Masses 1, 4, 4 and 4 with charges 3, 1, 2 and 3 in a 3D trap, at coupling 0.2

In the 3D continuum (ħ = 1), with no exchange symmetry imposed,
H = p₁²/2 + p₂²/8 + p₃²/8 + p₄²/8 + 3r₁²/2 + r₂²/2 + r₃² + 3r₄²/2 + 0.6/r₁₂ + 1.2/r₁₃ + 1.8/r₁₄ + 0.4/r₂₃ + 0.6/r₂₄ + 1.2/r₃₄.
Bound the lowest energy E.

Final and intermediate bounds are rounded outwards (lower ones down, upper ones up), with their coefficients rounded in the safe direction. Gaps come from the printed bounds.

1. No repulsion. Dropping the positive repulsion leaves independent oscillators, so E ≥ (3/2)(√3 + 1/2 + √2/2 + √3/2) ≥ 5.707.

2. Tangents. By convexity in r², g/r ≥ 3g/(2d) − gr²/(2d³):
d = 1.5: 0.6/r₁₂ ≥ 0.6 − 0.178r₁₂²/2
d = 1.5: 1.2/r₁₃ ≥ 1.2 − 0.356r₁₃²/2
d = 1.4: 1.8/r₁₄ ≥ 1.9285 − 0.656r₁₄²/2
d = 1.4: 0.4/r₂₃ ≥ 0.4285 − 0.146r₂₃²/2
d = 1.4: 0.6/r₂₄ ≥ 0.6428 − 0.219r₂₄²/2
d = 1.3: 1.2/r₃₄ ≥ 1.3846 − 0.547r₃₄²/2
The potential is then at least 6.1844 + Σ Kᵢⱼrᵢ·rⱼ/2, with K = [1.81, 0.178, 0.356, 0.656; 0.178, 0.457, 0.146, 0.219; 0.356, 0.146, 0.951, 0.547; 0.656, 0.219, 0.547, 1.578].

3. A sum of squares. For symmetric B and the mass matrix M, Σ ‖(∇ⱼ + (Br)ⱼ)ψ‖²/(2mⱼ) ≥ 0 says that the kinetic energy plus r·BM⁻¹Br/2 is at least (3/2)Σ Bᵢᵢ/mᵢ. B = [1.32, 0.09, 0.18, 0.33; 0.09, 1.29, 0.14, 0.19; 0.18, 0.14, 1.84, 0.46; 0.33, 0.19, 0.46, 2.36] leaves
K − BM⁻¹B = [0.03025, 0.0082, −0.0055, 0.000725; 0.0082, 0.01895, −0.0016, −0.000175; −0.0055, −0.0016, 0.0144, −0.00205; 0.000725, −0.000175, −0.00205, 0.014775],
which is diagonally dominant, hence nonnegative. Dropping it, E ≥ 6.1844 + (3/2)(1.32 + 1.29/4 + 1.84/4 + 2.36/4) ≥ 10.223.

4. A Gaussian trial state. In exp(−r·Cr/20), ⟨pᵢ²⟩ = 0.15Cᵢᵢ, and each Cartesian component has the covariance 5C⁻¹. A component of rᵢⱼ has the variance σ² = 5(C⁻¹ᵢᵢ + C⁻¹ⱼⱼ − 2C⁻¹ᵢⱼ), and ⟨1/rᵢⱼ⟩ = √(2/π)/σ. Take C = [13, 1, 2, 4; 1, 12, 1, 2; 2, 1, 17, 5; 4, 2, 5, 23], whose leading minors are 13, 155, 2578, 52683, with C⁻¹ = [4321, −224, −299, −667; −224, 4474, −143, −319; −299, −143, 3337, −661; −667, −319, −661, 2578]/52683.
Kinetic energy: 0.075(13 + 12/4 + 17/4 + 23/4) = 1.95
Trap: (15/2)(3·4321 + 4474 + 2·3337 + 3·2578)/52683 ≤ 4.5335
Repulsion: √(21073.2/π)·(0.6/√9243 + 1.2/√8256 + 1.8/√8233 + 0.4/√8097 + 0.6/√7690 + 1.2/√7237) ≤ 5.2973
So E ≤ 1.95 + 4.5335 + 5.2973 ≤ 11.781.

Result: 10.223 ≤ E ≤ 11.781. The gap is 25.7% of the trial energy's rise above step 1, 6.074.

Second case. With no exchange symmetry imposed,
H = p₁²/2 + p₂²/8 + p₃²/8 + p₄²/8 + 3r₁²/2 + r₂²/2 + r₃² + 3r₄²/2 + 1.5/r₁₂ + 3/r₁₃ + 4.5/r₁₄ + 1/r₂₃ + 1.5/r₂₄ + 3/r₃₄.

1. No repulsion. Dropping the positive repulsion leaves independent oscillators, so E ≥ (3/2)(√3 + 1/2 + √2/2 + √3/2) ≥ 5.70.

2. Tangents. By convexity in r², g/r ≥ 3g/(2d) − gr²/(2d³):
d = 1.8: 1.5/r₁₂ ≥ 1.25 − 0.258r₁₂²/2
d = 1.8: 3/r₁₃ ≥ 2.5 − 0.515r₁₃²/2
d = 1.8: 4.5/r₁₄ ≥ 3.75 − 0.772r₁₄²/2
d = 2: 1/r₂₃ ≥ 0.75 − 0.125r₂₃²/2
d = 1.7: 1.5/r₂₄ ≥ 1.323 − 0.306r₂₄²/2
d = 1.7: 3/r₃₄ ≥ 2.647 − 0.611r₃₄²/2
The potential is then at least 12.22 + Σ Kᵢⱼrᵢ·rⱼ/2, with K = [1.455, 0.258, 0.515, 0.772; 0.258, 0.311, 0.125, 0.306; 0.515, 0.125, 0.749, 0.611; 0.772, 0.306, 0.611, 1.311].

3. A sum of squares. B = [1.17, 0.16, 0.29, 0.43; 0.16, 0.99, 0.06, 0.31; 0.29, 0.06, 1.51, 0.55; 0.43, 0.31, 0.55, 2.01] leaves
K − BM⁻¹B = [0.01245, −0.006475, 0.0047, 0.00055; −0.006475, 0.01545, −0.001525, −0.00355; 0.0047, −0.001525, 0.01835, −0.00235; 0.00055, −0.00355, −0.00235, 0.016425],
which is diagonally dominant, hence nonnegative. Dropping it, E ≥ 12.22 + (3/2)(1.17 + 0.99/4 + 1.51/4 + 2.01/4) ≥ 15.66.

4. A Gaussian trial state. Take C = [11, 2, 3, 5; 2, 8, 2, 3; 3, 2, 12, 6; 5, 3, 6, 18], whose leading minors are 11, 84, 916, 12373, with C⁻¹ = [1332, −186, −159, −286; −186, 1698, −145, −183; −159, −145, 1273, −356; −286, −183, −356, 916]/12373.
Kinetic energy: 0.075(11 + 8/4 + 12/4 + 18/4) ≤ 1.538
Trap: (15/2)(3·1332 + 1698 + 2·1273 + 3·916)/12373 ≤ 6.661
Repulsion: √(4949.2/π)·(1.5/√3402 + 3/√2923 + 4.5/√2820 + 1/√3261 + 1.5/√2980 + 3/√2901) ≤ 10.584
So E ≤ 1.538 + 6.661 + 10.584 ≤ 18.79.

Result: 15.66 ≤ E ≤ 18.79. The gap is 23.9% of the trial energy's rise above step 1, 13.09.

Third case. With no exchange symmetry imposed,
H = p₁²/2 + p₂²/8 + p₃²/8 + p₄²/8 + 3r₁²/2 + r₂²/2 + r₃² + 3r₄²/2 + 3/r₁₂ + 6/r₁₃ + 9/r₁₄ + 2/r₂₃ + 3/r₂₄ + 6/r₃₄.

1. No repulsion. As in the last case.

2. Tangents. By convexity in r², g/r ≥ 3g/(2d) − gr²/(2d³):
d = 2.2: 3/r₁₂ ≥ 2.045 − 0.282r₁₂²/2
d = 2.1: 6/r₁₃ ≥ 4.285 − 0.648r₁₃²/2
d = 2.1: 9/r₁₄ ≥ 6.428 − 0.972r₁₄²/2
d = 2.1: 2/r₂₃ ≥ 1.428 − 0.216r₂₃²/2
d = 2.1: 3/r₂₄ ≥ 2.142 − 0.324r₂₄²/2
d = 2.1: 6/r₃₄ ≥ 4.285 − 0.648r₃₄²/2
The potential is then at least 20.613 + Σ Kᵢⱼrᵢ·rⱼ/2, with K = [1.098, 0.282, 0.648, 0.972; 0.282, 0.178, 0.216, 0.324; 0.648, 0.216, 0.488, 0.648; 0.972, 0.324, 0.648, 1.056].

3. A sum of squares. B = [0.95, 0.18, 0.47, 0.69; 0.18, 0.61, 0.24, 0.34; 0.47, 0.24, 0.82, 0.56; 0.69, 0.34, 0.56, 1.36] leaves
K − BM⁻¹B = [0.01315, −0.0033, −0.00225, 0.0008; −0.0033, 0.009275, −0.002, −0.00125; −0.00225, −0.002, 0.0062, −0.0019; 0.0008, −0.00125, −0.0019, 0.0102],
which is diagonally dominant, hence nonnegative. Dropping it, E ≥ 20.613 + (3/2)(0.95 + 0.61/4 + 0.82/4 + 1.36/4) ≥ 23.08.

4. A Gaussian trial state. Take C = [10, 2, 4, 6; 2, 6, 2, 3; 4, 2, 9, 6; 6, 3, 6, 15], whose leading minors are 10, 56, 400, 3750, with C⁻¹ = [525, −60, −120, −150; −60, 714, −72, −90; −120, −72, 606, −180; −150, −90, −180, 400]/3750.
Kinetic energy: 0.075(10 + 6/4 + 9/4 + 15/4) ≤ 1.313
Trap: (15/2)(3·525 + 714 + 2·606 + 3·400)/3750 = 9.402
Repulsion: √(1500/π)·(3/√1359 + 6/√1371 + 9/√1225 + 2/√1464 + 3/√1294 + 6/√1366) ≤ 17.450
So E ≤ 1.313 + 9.402 + 17.450 ≤ 28.17.

Result: 23.08 ≤ E ≤ 28.17. The gap is 22.7% of the trial energy's rise above step 1, 22.47.